The Hartree–Fock weight in the triaminocyclopropenyl cation, from energy moments

The triaminocyclopropenyl cation, C₃H₆N₃⁺, is the planar ring C(NH₂)–C(NH₂)–C(NH₂), numbered 1 to 3 in that order, with N4 on C1, N5 on C2 and N6 on C3. The ring atoms lie on a circle in the yz plane, with z pointing from its centre to C1 and numbers increasing from +z towards +y, and outside bonds are radial (120° angles within substituents). Its bonds, and their symmetric copies, are C1–C2 = 1.39, C1–N4 = 1.33 and N–H = 1.01 Å. Ĥ is the Coulomb Hamiltonian of 8 π electrons (36 more are frozen) in 6 orbitals: π₁² π₂² π₃² π₄² of Hartree–Fock (RHF) in cc-pVDZ, and the 2 virtual π combinations closest to the STO-3G space. Its rounded integrals define a finite-basis problem, not the continuum one. Energies are in mEh, with totals counted from E(RHF) = −280.214 Eh. The Fock levels are π₁ −786, π₂ −662, π₃ −662, π₄ −499, π₅ 117 and π₆ 117. Percentages are uncertified weights of vectors in excitations i → a of the RHF determinant (only the largest are listed).

ψ is the lowest of 57 ¹A₁ states (in C₂v), with energy E₀. Bound w = |⟨Φ|ψ⟩|², for the RHF determinant Φ, from its Lanczos coefficients a_k (diagonal) and b_k, which encode its energy moments, and a sharp floor under the second level. Bounds are rounded outwards. Widths are taken from the printed bounds; other table entries, intermediate steps and diagnostics use unrounded values.

As exceptions, (V/D)², the share of the variance and the share of the slack come from the printed numbers.

The second ¹A₁ level (86% π₄ → π₆), rounded down, is β = 336. A verified Cholesky factorization of Ĥ − β plus a rank-one term proves that only ψ lies below it (this step needs the whole matrix, and is not timed below). So w is Φ's whole weight below 336. These are the heaviest excitations in ψ, each with the norm V and mean energy D of its part of ĤΦ, and the first-order weight (V/D)² (all uncertified):
excitation | coupling V | energy D | (V/D)² | weight in ψ
π₄² → π₆² | 60 | 857 | 0.0049 | 0.0042
π₄² → π₅² | 60 | 857 | 0.0049 | 0.0042
π₁ π₄ → π₆² | 45 | 1117 | 0.0016 | 0.0024
π₁ π₄ → π₅² | 45 | 1117 | 0.0016 | 0.0024
π₁² → π₅² | 59 | 1275 | 0.0021 | 0.0019

Their V² make up 50% of the variance, b₁² = 170.87². With a₁ = 0, Cantelli's inequality gives w ≥ 336²/(336² + 170.87²) ≈ 0.794. Next, a₂ = 1137.29, so the Ritz values are 568.645 ∓ √(568.645² + 170.87²) = −25.12 and 1162.41. As E₀ is below the first, averaging (Ĥ − 1162.41)² in Φ gives w ≤ (170.87² + 1162.41²)/1187.53² ≈ 0.979 (Gauss). For the other side, the pivots of the Lanczos matrix minus β start from d₁ = −336, with d₂ = 1137.29 − 336 + 170.87²/336 = 888.2. Closing the chain with a* = β + b₂²/d₂ = 336 + 297.90²/888.2 = 435.9 makes β an eigenvalue, with the levels −29.9, 336 and 1267.1 (Gauss–Radau) and the lowest eigenvector (1, −0.1750, 0.1119). No spectrum with these moments has less weight below β (Chebyshev–Markov–Stieltjes), so w ≥ 1/(1 + 0.1750² + 0.1119²) ≈ 0.958.

Repeating this for 7 steps (0.6 ms to find a_k and b_k), the lowest levels also enclose E₀ (Lehmann, Ritz). The last column uses the uncertified w = 0.97457:
k | a_k | b_k | d_k | a* | E₀ ≥ | E₀ ≤ | w ≥ | w ≤ | width/(1 − w)
1 | 0 | 171 | −336 | 249 | −86.9 | 0 | 0.794 | 1 | 8.1
2 | 1137 | 298 | 888 | 436 | −29.9 | −25.1 | 0.958 | 0.979 | 0.83
3 | 1493 | 672 | 1057 | 763 | −27.27 | −26.41 | 0.9710 | 0.9758 | 0.19
4 | 2108 | 773 | 1345 | 780 | −26.79 | −26.63 | 0.9739 | 0.9750 | 0.043
5 | 1787 | 710 | 1007 | 837 | −26.719 | −26.686 | 0.97443 | 0.97471 | 0.011
6 | 1388 | 518 | 551 | 824 | −26.7084 | −26.7018 | 0.974524 | 0.974592 | 0.0027
7 | 1853 | 428 | 1029 | 514 | −26.7049 | −26.7042 | 0.9745618 | 0.9745696 | 0.00031

At k = 3, 74% of the slack is in the lower bound, whose spectrum puts 0.0080 at 336. The true second level has no weight, and the heaviest excited levels have 0.012 at 887 (16% π₄² → π₅²), 0.0022 at 1150 (24% π₁ π₄ → π₆²) and 0.0066 at 1298 (11% π₃² → π₆²), uncertified. Lowering β to 155 or 46 would leave w ≥ 0.961 or 0.906. Knowing E₀ = −26.70 would give Eckart's w ≥ 336/362.70 ≈ 0.926, and Gordon's w ≤ 1/(1 + (26.70/170.87)²) ≈ 0.977, and then [0.9720, 0.9749] at k = 2, [0.97413, 0.97465] at k = 3 and [0.97448, 0.97459] at k = 4.